Exactly solvable pieces for the SU(6) Heisenberg model on the frustrated bilayer honeycomb lattice, J = (3/4, 1, 1/2)

SU(6) spins, each with six colours, sit on the infinite frustrated bilayer honeycomb lattice. Its 2D cell has four sites (A1 to A4), and A4(−1,0) is A4 shifted by (−1,0) cells. Each cell's 14 bonds form three symmetry classes:
class 1, J₁ = 3/4: A1–A4, A1–A4(−1,0), A1–A4(0,−1), A2–A3, A2–A3(1,0), A2–A3(0,1) (in a layer, making separate nets)
class 2, J₂ = 1: A1–A3, A2–A4 (rungs, making dimers)
class 3, J₃ = 1/2: A1–A2, A1–A2(−1,0), A1–A2(0,−1), A3–A4, A3–A4(−1,0), A3–A4(0,−1) (diagonals between the layers, making separate nets)
H = Σ J Pᵢⱼ counts each bond once, and Pᵢⱼ swaps two sites' colours. Bound the ground-state energy per site, e.

Decimal bounds are rounded outwards (lower ones down, upper ones up). Gaps and percentages come from the printed numbers.

Let pₖ be the mean of ⟨P⟩ over class k. The classes have 3/2, 1/2 and 3/2 bonds per site, so e = (9/8)p₁ + (1/2)p₂ + (3/4)p₃. An operator inequality on a small piece, averaged over its symmetry copies, constrains p₁, p₂ and p₃ in any state. Minimizing e under such constraints gives a lower bound. A piece's sites are numbered as listed. The sum C of all swaps within a set equals Σ (column − row) over the boxes of its Young diagram, which has at most six rows, and subsets' diagrams combine by the Littlewood–Richardson rule. Diagrams are given by row lengths, in the order of the C terms.

Single bonds allow −1 ≤ p₁, p₂, p₃ ≤ 1, so e ≥ −19/8, with the optimum p = (−1, −1, −1).

Stars.
(a) On the seven-arm star {A1, A2, A3, A4, A2(−1,0), A2(0,−1), A4(−1,0), A4(0,−1)}, P₁₂+P₁₃+P₁₄+P₁₅+P₁₆+P₁₇+P₁₈ = C(1…8) − C(2…8) has minimum −5, at [2,2,1⁴] [2,2,1³] (C = −14, −9) and [3,1⁵] [3,1⁴] (C = −12, −7), and next −4, for example at [2³,1,1] [2³,1] (C = −10, −6). Its bonds 1–4, 1–7, 1–8 (class 1), 1–3 (class 2) and 1–2, 1–5, 1–6 (class 3) give 3p₁ + p₂ + 3p₃ ≥ −5, which the last optimum's −7 violates.
By p₁ ≥ −1, p₂ ≥ −1 and (a), e = (3/8)p₁ + (1/4)p₂ + (1/4)(3p₁ + p₂ + 3p₃) ≥ −3/8 − 1/4 − 5/4 = −15/8, now at p = (−1, −1, −1/3).

Simplices gain nothing, as p = (−1, −1, −1/3) still satisfies the one inequality kept for these pieces: p₁ + p₂ + p₃ ≥ −3, from equal weights on the triangle {A1, A2, A3}.

Complete multipartite pieces.
(b) On the complete bipartite graph of 2 + 6 sites {A1, A3, A2, A4, A2(−1,0), A2(0,−1), A4(−1,0), A4(0,−1)}, P₁₃+P₁₄+P₁₅+P₁₆+P₁₇+P₁₈+P₂₃+P₂₄+P₂₅+P₂₆+P₂₇+P₂₈ = C(1…8) − C(3…8) − C(1,2) has minimum −8, at [2,2,1⁴] [2,2,1,1] [1,1] (C = −14, −5, −1) and [3,1⁵] [3,1³] [1,1] (C = −12, −3, −1), and next −6, for example at [2³,1,1] [2³] [1,1] (C = −10, −3, −1). Its six class-1 and six class-3 bonds give 6p₁ + 6p₃ ≥ −8, which the last optimum's −8 just meets.
They gain nothing, as p = (−1, −1, −1/3) still satisfies all 3 inequalities kept for these pieces. The others are 2p₁ + 2p₂ ≥ −4, from equal weights on the square {A1, A2, A3, A4} (opposite corners first); and 2p₂ + 2p₃ ≥ −4, from equal weights on the square {A1, A4, A2, A3} (opposite corners first).

Pieces with weighted inner bonds.
(c) On the triangle {A1, A3, A4}, 2(P₁₂+P₁₃) − P₂₃ = 2C(1…3) − 3C(2,3) has minimum −3, at [1³] [1,1] (C = −3, −1) and [2,1] [2] (C = 0, 1), and next 3, for example at [2,1] [1,1] (C = 0, −1). Its bonds 1–3 (class 1), 1–2 (class 2) and 2–3 (class 3), counted with their weights, give 2p₁ + 2p₂ − p₃ ≥ −3, which the last optimum's −11/3 violates.
By (a), (b) and (c), e = (1/4)(3p₁ + p₂ + 3p₃) + (1/48)(6p₁ + 6p₃) + (1/8)(2p₁ + 2p₂ − p₃) ≥ −5/4 − 1/6 − 3/8 = −43/24, now at p = (−7/9, −1, −5/9).

Trial states give upper bounds.
A group of n sites, antisymmetrized in n colours, has P = −1 inside. Between groups of n and m sites with s colours in common, ⟨P⟩ = s/(nm).
Colour {A1, A3, A2(0,−1), A4(0,−1)} with 1,2,3,4 and {A2, A4, A1(0,1), A3(0,1)} with 1,2,5,6, and repeat by (1,0) and (1,−2). Then p₁ = (4 × (−1) + 8 × 1/8)/12 = −1/4, p₂ = −1 and p₃ = (4 × (−1) + 8 × 1/8)/12 = −1/4, so e ≤ −31/32 = −0.96875.
Colour {A1, A3, A2(−1,0), A2(0,−1), A4(−1,0), A4(0,−1)} with 1,2,3,4,5,6 and {A2, A4, A1(1,0), A1(0,1), A3(1,0), A3(0,1)} with 1,2,3,4,5,6, and repeat by (1,1) and (1,−2). Then p₁ = (8 × (−1) + 10 × 1/6)/18 = −19/54, p₂ = −1 and p₃ = (8 × (−1) + 10 × 1/6)/18 = −19/54, so e ≤ −167/144 < −1.1597.
Random colours have e = 19/48, and the second state gains 14/9 on that.

Each row keeps the pieces above it, except in the last column. Gaps run from the exact fractions above to the −167/144 of the second state, relative to that gain.
pieces added | inequalities kept for these pieces (the strongest for each left side) | e ≥ | gap | e ≥ from these and single bonds
single bonds | 6 | −2.3750 | 78% | −2.3750
stars | 17 | −1.8750 | 46% | −1.8750
simplices | 1 | −1.8750 | 46% | −2.3750
complete multipartite pieces | 3 | −1.8750 | 46% | −1.8750
pieces with weighted inner bonds | 110 | −1.7917 | 41% | −1.7917
The last column also rests on:
  6p₁ − p₂ + 6p₃ ≥ −7, from weights 1 (1–3, 1–4, 1–5, 1–6, 1–7, 1–8, 2–3, 2–4, 2–5, 2–6, 2–7, 2–8) and −1 (1–2) on the 8-site piece {A1, A3, A2, A4, A2(−1,0), A2(0,−1), A4(−1,0), A4(0,−1)}
  for complete multipartite pieces, e = (3/8)p₁ + (1/2)p₂ + (1/8)(6p₁ + 6p₃) ≥ −3/8 − 1/2 − 1 = −15/8
  for pieces with weighted inner bonds, e = (19/48)p₂ + (1/8)(2p₁ + 2p₂ − p₃) + (7/48)(6p₁ − p₂ + 6p₃) ≥ −19/48 − 3/8 − 49/48 = −43/24
Of the inequalities kept in all rows together, 124 aren't printed above, as no bound in the table needs them.

So −1.7917 ≤ e ≤ −1.1597. The second state leaves slack 17/9 in (a), 34/9 in (b) and 35/54 in (c). Multiplied by 1/4, 1/48 and 1/8, that is 75%, 12% and 13% of the gap of 91/144. With e ≤ −167/144, single bonds and the lettered inequalities force p₁ ≤ 0.081; p₂ ≤ 0.431; p₃ ≤ 0.216.

Varying J₃ alone also uses:
  −p₁ + 2p₂ + 2p₃ ≥ −3, from weights 2 (1–2, 1–3) and −1 (2–3) on the triangle {A1, A2, A3}
  −2p₁ + 3p₂ + 6p₃ ≥ −7, from weights 3 (1–2, 1–3, 1–4) and −1 (2–3, 2–4) on the braced square {A1, A3, A2, A2(−1,0)}
  6p₁ + 3p₂ − 2p₃ ≥ −7, from weights 3 (1–2, 1–3, 1–4) and −1 (2–3, 2–4) on the braced square {A1, A3, A4, A4(−1,0)}
  6p₁ − p₂ + 6p₃ ≥ −7, as above
The bound is then a broken line:
J₃ | optimal p | e ≥
0 to 9/56 | (−9/10, −4/5, −2/5) | −113/80 − (3/5)J₃
9/56 to 3/4 | (−7/9, −1, −5/9) | −11/8 − (5/6)J₃
3/4 to 3/2 | (−5/9, −1, −7/9) | −9/8 − (7/6)J₃
3/2 to 2 | (−2/5, −4/5, −9/10) | −17/20 − (27/20)J₃